Squares of differential operators for a position-dependent mass

(a) On the line, with p = −i d/dx, let H = 4px²p + p² + 3x⁴ + (1/2)x². Enclose E₀, the infimum of ⟨H⟩.
(b) As in (a), with H = 4px²p + p² + 4x⁴ + (1/2)x².
(c) As in (a), with H = 4px²p + p² + 6x⁴ + (1/2)x².

Bounds are rounded outwards (lower ones down, upper ones up). Gaps and percentages come from the rounded numbers as printed.

(a) H is real, so take ψ real. Products are reduced by parts: ∫fψψ′ = −½∫f′ψ².

The squares
  3‖x²ψ − (2/9)ψ‖² = ⟨3x⁴ − (4/3)x² + 4/27⟩
  4‖xψ′‖² = ⟨4px²p⟩
  ‖ψ′ + (4/3)xψ‖² = ⟨p² + (16/9)x² − 4/3⟩
  (1/18)‖xψ‖² = ⟨(1/18)x²⟩
add up to ⟨H − 32/27⟩, so E₀ ≥ 32/27 > 1.18.

Mixing xψ′ into the squares does better:
  3‖x²ψ + (9/8)xψ′ + (3/8)ψ‖² = ⟨(243/64)px²p + 3x⁴ − (63/8)x² − 27/32⟩
  (13/64)‖xψ′ + (7/13)ψ‖² = ⟨(13/64)px²p − 21/416⟩
  ‖ψ′ + (23/8)xψ‖² = ⟨p² + (529/64)x² − 23/8⟩
  (7/64)‖xψ‖² = ⟨(7/64)x²⟩
These add up to ⟨H − 49/13⟩, so E₀ ≥ 49/13 > 3.76.

The state e^(−x²) has ⟨px²p⟩ = 3/4, ⟨p²⟩ = 1, ⟨x⁴⟩ = 3/16 and ⟨x²⟩ = 1/4, so E₀ ≤ 3 + 1 + 9/16 + 1/8 = 75/16 < 4.69.

So 3.76 ≤ E₀ ≤ 4.69, a gap of 39% of the height above the least value of H's Weyl symbol (2.38). Numerically (uncertified) E₀ ≈ 4.377. On the same scale the lower bounds 1.18 and 3.76 miss it by 134% and 26%, and the upper by 13%.

(b) The squares
  4‖x²ψ − (7/20)ψ‖² = ⟨4x⁴ − (14/5)x² + 49/100⟩
  4‖xψ′‖² = ⟨4px²p⟩
  ‖ψ′ + (9/5)xψ‖² = ⟨p² + (81/25)x² − 9/5⟩
  (3/50)‖xψ‖² = ⟨(3/50)x²⟩
add up to ⟨H − 131/100⟩, so E₀ ≥ 131/100 = 1.31.

Mixing xψ′ into the squares does better:
  4‖x²ψ + xψ′ + (5/12)ψ‖² = ⟨4px²p + 4x⁴ − (26/3)x² − 35/36⟩
  ‖ψ′ + 3xψ‖² = ⟨p² + 9x² − 3⟩
  (1/6)‖xψ‖² = ⟨(1/6)x²⟩
These add up to ⟨H − 143/36⟩, so E₀ ≥ 143/36 > 3.97.

The state e^(−x²) has ⟨px²p⟩ = 3/4, ⟨p²⟩ = 1, ⟨x⁴⟩ = 3/16 and ⟨x²⟩ = 1/4, so E₀ ≤ 3 + 1 + 3/4 + 1/8 = 39/8 < 4.88.

So 3.97 ≤ E₀ ≤ 4.88, a gap of 36% of the height above the least value of H's Weyl symbol (2.55). Numerically (uncertified) E₀ ≈ 4.550. On the same scale the lower bounds 1.31 and 3.97 miss it by 127% and 23%, and the upper by 13%.

(c) The squares
  6‖x²ψ − (7/24)ψ‖² = ⟨6x⁴ − (7/2)x² + 49/96⟩
  4‖xψ′‖² = ⟨4px²p⟩
  ‖ψ′ + 2xψ‖² = ⟨p² + 4x² − 2⟩
add up to ⟨H − 143/96⟩, so E₀ ≥ 143/96 > 1.48.

Mixing xψ′ into the squares does better:
  6‖x²ψ + (4/5)xψ′ + (4/15)ψ‖² = ⟨(96/25)px²p + 6x⁴ − (56/5)x² − 64/75⟩
  (4/25)‖xψ′ + (3/4)ψ‖² = ⟨(4/25)px²p − 3/100⟩
  ‖ψ′ + (17/5)xψ‖² = ⟨p² + (289/25)x² − 17/5⟩
  (7/50)‖xψ‖² = ⟨(7/50)x²⟩
These add up to ⟨H − 257/60⟩, so E₀ ≥ 257/60 > 4.28.

The state e^(−3x²/2) has ⟨px²p⟩ = 3/4, ⟨p²⟩ = 3/2, ⟨x⁴⟩ = 1/12 and ⟨x²⟩ = 1/6, so E₀ ≤ 3 + 3/2 + 1/2 + 1/12 = 61/12 < 5.09.

So 4.28 ≤ E₀ ≤ 5.09, a gap of 29% of the height above the least value of H's Weyl symbol (2.82). Numerically (uncertified) E₀ ≈ 4.822. On the same scale the lower bounds 1.48 and 4.28 miss it by 119% and 19%, and the upper by 9.5%.